An acceptor in a spherical valence band without spin–orbit coupling under uniaxial strain

The Luttinger parameters are γ₁ = 1 and γ₂ = γ₃ = 0.1. With spin-1 matrices J, in effective atomic units, H = 0.7p² − 0.3(p·J)² + 0.05J_z² − 1/r. Enclose E, the lowest level with F_z = L_z + J_z = 0 and even parity, in the 3D continuum.

Bounds are rounded outwards (lower ones down, upper ones up). Gaps and percentages come from the printed numbers.

The bands' inverse masses are 0.8 and 1.4. At p = 0 the states J_z = 1, 0, −1 have energies 0.05, 0 and 0.05, so the lowest edge is E₀ = 0. The kinetic energy is ½p·Gp for a 9×9 matrix G, whose symmetric choice has eigenvalues 0.5 (×3), 1.1 (×5) and 2. The momenta commute, so 0.3iε_abc J_c can be added to G_ab for free, which makes them 0.8 (×8) and 2.6.

The kinetic energy is at least 0.4p², and the sector's lowest Coulomb level has n = 1, so E ≥ −1/(2·0.8·1²) ≥ −0.6250. From above, the trial function e^(−λr) with nℓ, m, spin = 1s, 0, 0 has ⟨H⟩ = 0.5λ² − λ, and λ = 1 gives E ≤ −0.5.

To prove E ≥ ε, show that H − ε has no negative eigenvalue. For a share t of the kinetic energy, write H − ε = [t(p² + λ²)/2 − 1/r] + W. The bracket is diagonal in the Sturmians, which are Coulomb functions with the common exponent λ and ⟨1/r⟩ = 1. Its entries are tλn − 1, with n = radial nodes + ℓ + 1, so only the first few are negative. W is a sum of squares ‖Xψ‖². Projecting each Xψ on a few Sturmians can only lower it, and leaves a finite matrix (Bazley–Fox).

Take t = 0.79, λ = 1.2 and ε = −0.5689, so that W = ½p·(G − 0.79)p + diag(0.0501, 0.0001, 0.0501). Drop the last term, which is positive. Let c₁ to c₁₀ be ψ's coefficients on (nℓ, m, spin) = (1s, 0, 0), (2s, 0, 0), (3s, 0, 0), (3d, 1, −1), (3d, 0, 0), (3d, −1, 1), (4s, 0, 0), (4d, 1, −1), (4d, 0, 0), (4d, −1, 1). The bracket is nonnegative on all others, and on these it gives
  −0.052c₁² + 0.896c₂² + 1.844c₃² + 1.844c₄² + 1.844c₅² + 1.844c₆² + 2.792c₇² + 2.792c₈² + 2.792c₉² + 2.792c₁₀².
Projected on n ≤ 3, the term in p·(G − t)p adds
  0.1134(c₁ + (√2/3)c₂ − (√3/3)c₃ + (20√2/21)c₄ − (40√6/63)c₅ + (20√2/21)c₆ − (1/3)c₇ + (20√3/63)c₈ − (40/63)c₉ + (20√3/63)c₁₀)²
  + 0.1260(c₂ − (√2/2)c₇ + (10√6/21)c₈ − (20√2/21)c₉ + (10√6/21)c₁₀)²
  + 0.01749(c₄ − (20√3/51)c₅ + (10/17)c₆ + (√6/6)c₈ − (10√2/51)c₉ + (5√6/51)c₁₀)²
  + 0.01285(c₅ − (20√3/91)c₆ + (√6/6)c₉ − (10√2/91)c₁₀)²
  + 0.009574(c₆ + (√6/6)c₁₀)²
  + 0.01457(c₈ − (20√3/51)c₉ + (10/17)c₁₀)²
  + 0.01071(c₉ − (20√3/91)c₁₀)²
  + 0.007978(c₁₀)².
The sum has the diagonal 0.0614, 1.05, 1.88, 2.07, 2.14, 2.07, 2.87, 3.02, 3.09, 3.02. Eliminating c₁₀ down to c₁ gives the pivots 3.02, 3.07, 2.98, 2.85, 2.06, 2.10, 2.02, 1.87, 1.01, 0.027. With no negative pivots, E ≥ −0.5689.

Now every square is projected on n ≤ N + 1 and ℓ ≤ max ℓ + 1. The upper bound is Rayleigh–Ritz's on n ≤ N, with its own λ, and both are checked in interval arithmetic.
N | max ℓ | functions | λ | t | lower | upper | gap/binding | seconds, given λ
1 | 0 | 1 | 1.2 | 0.76 | −0.553 | −0.500 | 0.10 | 0.1
2 | 1 | 2 | 1.1 | 0.79 | −0.5405 | −0.500 | 0.076 | 0.1
3 | 2 | 6 | 1.1 | 0.79 | −0.5359 | −0.5296 | 0.012 | 0.1
5 | 4 | 17 | 1.1 | 0.79 | −0.5331 | −0.53107 | 0.0038 | 0.1
7 | 5 | 31 | 1.1 | 0.79 | −0.53226 | −0.531448 | 0.0015 | 0.1
10 | 6 | 64 | 1.1 | 0.79 | −0.53184 | −0.531498 | 6.4e-4 | 0.1
14 | 7 | 104 | 1.1 | 0.79 | −0.53166 | −0.531517 | 2.7e-4 | 0.2
20 | 8 | 200 | 1.1 | 0.79 | −0.531573 | −0.5315212 | 9.7e-5 | 0.2
28 | 10 | 358 | 1.1 | 0.79 | −0.531543 | −0.5315221 | 3.9e-5 | 0.7
40 | 13 | 634 | 1.1 | 0.79 | −0.5315297 | −0.5315223 | 1.4e-5 | 2
The binding energy obeys 0.5315223 ≤ −E ≤ 0.5315297, and relative gaps use its lower end. The earlier lower bounds fall short of the best upper one by 18% (heaviest mass) and 7.0% (the worked projection).

Keeping only the lowest angular momenta, at N = 20 and the same λ, with t searched afresh:
max ℓ | its weight in ψ at N = 40 (uncertified) | lower | upper
0 | 0.9763 | −0.5337 | −0.499
2 | 0.0236 | −0.531573 | −0.5315206
4 | 5.2e-7 | −0.531573 | −0.5315212
6 | 8.3e-12 | −0.531573 | −0.5315212

The best Ritz function's moments (uncertified), with the first trial's in brackets, are ⟨1/r⟩ ≈ 1.06 (1.00), ⟨r⟩ ≈ 1.42 (1.50), ⟨p²⟩ ≈ 1.19 (1.00) and ⟨J_z²⟩ ≈ 0.0135 (0).

Varying the coefficient of J_z²:
coefficient of J_z² | binding at least | at most
0 | 0.53223 | 0.53226
0.025 | 0.53186 | 0.53189
0.05 | 0.53152 | 0.53153
0.1 | 0.53087 | 0.53090
0.2 | 0.52975 | 0.52978

The sector's lowest level of H + gJ_z² is concave in g, and its slope is the mean ⟨J_z²⟩. So the chords between lower bounds at ±g and E ≤ −0.5315223 enclose that mean.
g | lower at g | lower at −g | mean ≥ | ≤
0.01 | −0.5313956 | −0.5316665 | 0.0126 | 0.0145
0.002 | −0.5315027 | −0.5315568 | 0.0098 | 0.0173
0.0002 | −0.5315264 | −0.5315324 | −0.021 | 0.051